Choosing moments to bound the energy of a seven-site cluster with 13 bonds in the Hubbard model

The seven sites have one orbital each, and the 13 bonds are 1–2–3–4–5–6, 1–3, 1–4, 1–5, 1–7, 2–4, 2–6, 3–7 and 4–7. The Hamiltonian is H = −t Σ hᵢⱼ + U Σ nᵢ↑nᵢ↓, where hᵢⱼ = Σσ (c†ᵢσ cⱼσ + h.c.) hops along a bond. Here t = −1 and U = 2, so energies are in units of |t|.

E₀ is the lowest energy of this finite lattice model with four electrons. Which of 11 families of constraints raise a lower bound on it most?

Bounds are rounded outwards (lower ones down, upper ones up), and in the table of candidates, shares between 1.5% and 2% are rounded down. Unless stated otherwise, gaps and percentages come from the printed numbers.

The one-electron levels are −2.397, −1.293, −1, −0.621, 0.243, 1.070 and 3.999, so four free electrons close a shell below a gap of 0.293, at a total of −7.38. With the interaction, the best determinant found, with Sᶻ = 1, gives E₀ ≤ −6.3916, and a Lanczos vector of spin 1 over 441 determinants gives E₀ ≤ −6.5132. Their difference, 0.1216, serves as the correlation energy.

A ground state makes the matrix ⟨A†B⟩ positive semidefinite for A, B in any list of operators, and has ⟨A†(Σnᵢ − 4)⟩ = 0, so the least ⟨H⟩ under these conditions is a lower bound. The first list has 1, cᵢσ, nᵢ, nᵢ↑nᵢ↓, cᵢ↑cᵢ↓, the spins Sᵢ and their adjoints. Averaging over spin rotations and the symmetry (1↔4) leaves 123 unknown moments, and the bound is −7.2943. No state has the optimal moments found. They make site 3 empty, single and double with probabilities p₀ = 0.000, p₁ = 1.000 and p₂ = 0.000, for which Cauchy–Schwarz limits √(⟨h₁₃⟩² + ⟨h₂₃⟩² + ⟨h₃₄⟩² + ⟨h₃₇⟩²) to √(8p₁)(√p₀ + √p₂) = 0.00, yet they have √(0.467² + 1.041² + 0.467² + 1.027²) = 1.60.

At site 5 the equations of motion are
  [c₅↑, H] = c₁↑ + c₄↑ + c₆↑ + 2n₅↓c₅↑,
  [n₅↓c₅↑, H] = 2n₅↓c₅↑ + (n₅↓c₁↑ − S⁻₅c₁↓ + c†₁↓c₅↑c₅↓) + (n₅↓c₄↑ − S⁻₅c₄↓ + c†₄↓c₅↑c₅↓) + (n₅↓c₆↑ − S⁻₅c₆↓ + c†₆↓c₅↑c₅↓).
They suggest some of these 11 candidates, each taken together with adjoints, spin-rotated images and i ↔ j:
- Hubbard operators: nᵢ↓cᵢ↑ on the 7 sites
- bond hops: c†ᵢσ cⱼσ′ on the 13 bonds
- bond pairs: cᵢσ cⱼσ′ on the 13 bonds
- spin-dressed electrons: Sᶻᵢcⱼ↑ + S⁻ᵢcⱼ↓ on the 13 bonds
- pair-dressed holes: c†ⱼ↓cᵢ↑cᵢ↓ on the 13 bonds
- assisted hops: Σσ (nᵢ,−σ − ½)c†ᵢσ cⱼσ on the 13 bonds
- spin-dressed Hubbard operators: Sᶻᵢ(nⱼ↓ − ½)cⱼ↑ + S⁻ᵢ(nⱼ↑ − ½)cⱼ↓ on the 13 bonds
- distant spin dressings: Sᶻᵢcₖ↑ + S⁻ᵢcₖ↓ on the 7 pairs i, k two bonds apart
- distant pairs: cᵢσ cₖσ′ on the 7 pairs i, k two bonds apart
- two-site density matrices: ρ ⪰ 0 on the 13 bonds
- three-site density matrices: ρ ⪰ 0 on the 23 connected triples

Each round tries every candidate left. The table gives the share of the remaining gap that it closes, and the best is kept. A row ends when its family is kept. We stop after six rounds. Figures for sets whose bounds aren't printed use unrounded values.

candidate | round 1 | round 2 | round 3 | round 4 | round 5 | round 6
Hubbard operators | 56%
bond hops | 53% | 34% | 16% | 13% | 16% | 9%
bond pairs | 10% | 2% | 0% | 0.1% | 1% | 2%
spin-dressed electrons | 0% | 69%
pair-dressed holes | 36% | 23% | 19% | 24% | 49%
assisted hops | 18% | 9% | 3% | 3% | 9% | 3%
spin-dressed Hubbard operators | 0% | 35% | 18% | 27% | 35% | 33%
distant spin dressings | 0% | 27% | 62%
distant pairs | 6% | 0% | 1.8% | 0% | 0.1% | 1%
two-site density matrices | 15% | 9% | 4% | 2% | 0% | 0%
three-site density matrices | 44% | 56% | 45% | 39%

round | added | moments | largest block | seconds for the kept set | E₀ ≥ | gap/correlation energy
1 | Hubbard operators | 170 | 12 | 0.09 | −6.8559 | 282%
2 | spin-dressed electrons | 453 | 29 | 0.3 | −6.6191 | 87%
3 | distant spin dressings | 713 | 41 | 0.5 | −6.5531 | 33%
4 | three-site density matrices | 1428 | 41 | 3.0 | −6.5374 | 20%
5 | pair-dressed holes | 1745 | 58 | 5.2 | −6.5255 | 10%
6 | spin-dressed Hubbard operators | 2315 | 75 | 9.4 | −6.5215 | 6.8%

The spin-dressed electrons work together with the Hubbard operators: they raise the bound by under 0.001 in round 1, but by 0.2368 in round 2. Once the spin-dressed electrons are in, the gain from three-site density matrices falls from 0.193 to 0.047. Leaving one family out of the final set multiplies its gap by 6.2 (Hubbard operators), 7.4 (spin-dressed electrons), 3.8 (distant spin dressings), 2.8 (three-site density matrices), 1.90 (pair-dressed holes) and 1.48 (spin-dressed Hubbard operators).

Here are some uncertified moments of the optima found, beside the symmetry-averaged trial state's. Spin correlations are left out where the energy needn't fix them yet.

moment | round 1 | round 2 | round 6 | trial state
⟨n₁⟩ | 0.741 | 0.715 | 0.772 | 0.778
⟨n₂⟩ | 0.553 | 0.558 | 0.542 | 0.541
⟨n₃⟩ | 0.737 | 0.708 | 0.686 | 0.685
⟨n₅⟩ | 0.525 | 0.540 | 0.507 | 0.505
⟨n₆⟩ | 0.326 | 0.379 | 0.379 | 0.378
⟨n₁↑n₁↓⟩ | 0.016 | 0.034 | 0.045 | 0.046
⟨n₂↑n₂↓⟩ | 0.025 | 0.043 | 0.045 | 0.046
⟨n₃↑n₃↓⟩ | 0.001 | 0.008 | 0.003 | 0.003
⟨n₅↑n₅↓⟩ | 0.021 | 0.033 | 0.038 | 0.039
⟨n₆↑n₆↓⟩ | 0.013 | 0.014 | 0.017 | 0.018
⟨h₁₂⟩ | −0.544 | −0.533 | −0.539 | −0.541
⟨h₁₃⟩ | −0.321 | −0.280 | −0.271 | −0.268
⟨h₁₄⟩ | −0.203 | −0.273 | −0.424 | −0.444
⟨h₁₅⟩ | −0.816 | −0.761 | −0.729 | −0.727
⟨h₁₇⟩ | −0.352 | −0.349 | −0.336 | −0.333
⟨S₁·S₂⟩ | – | −0.030 | −0.028 | −0.027
⟨S₁·S₃⟩ | – | 0.061 | 0.091 | 0.097
⟨S₁·S₄⟩ | – | 0.085 | 0.098 | 0.102
⟨S₁·S₅⟩ | – | −0.064 | −0.058 | −0.058

The mean occupations per one-electron orbital, each rounded on its own, are:

level | round 1 | round 2 | round 6 | trial state
−2.397 | 1.949 | 1.947 | 1.939 | 1.942
−1.293 | 1.179 | 1.108 | 1.004 | 0.995
−1.000 | 0.843 | 0.851 | 0.984 | 1.000
−0.621 | 0.024 | 0.065 | 0.040 | 0.030
0.243 | 0.004 | 0.021 | 0.021 | 0.021
1.070 | 0.001 | 0.005 | 0.007 | 0.007
3.999 | 0.0001 | 0.003 | 0.004 | 0.005

With the multipliers checked in interval arithmetic, the families kept give −6.5215 ≤ E₀ ≤ −6.5132. For other values of U, here is the bracket with the first list and Hubbard operators, and the share of it that one more family closes.

U | −8 | −2 | 1 | 4 | 8 | 16
E₀ ≤ | −18.492 | −9.246 | −6.757 | −6.197 | −5.896 | −5.681
E₀ ≥ | −19.174 | −9.595 | −6.985 | −6.724 | −6.609 | −6.530
bond hops | 18% | 32% | 38% | 31% | 29% | 26%
bond pairs | 0% | 0% | 3% | 2% | 2% | 3%
spin-dressed electrons | 26% | 40% | 67% | 69% | 67% | 65%
pair-dressed holes | 25% | 27% | 24% | 21% | 15% | 8%
assisted hops | 34% | 29% | 7% | 14% | 17% | 18%
spin-dressed Hubbard operators | 11% | 22% | 26% | 42% | 47% | 52%
distant spin dressings | 1% | 8% | 26% | 28% | 26% | 23%
distant pairs | 0% | 0% | 0% | 0.2% | 0.5% | 0.5%
two-site density matrices | 37% | 33% | 8% | 11% | 10% | 9%
three-site density matrices | 66% | 60% | 54% | 53% | 46% | 38%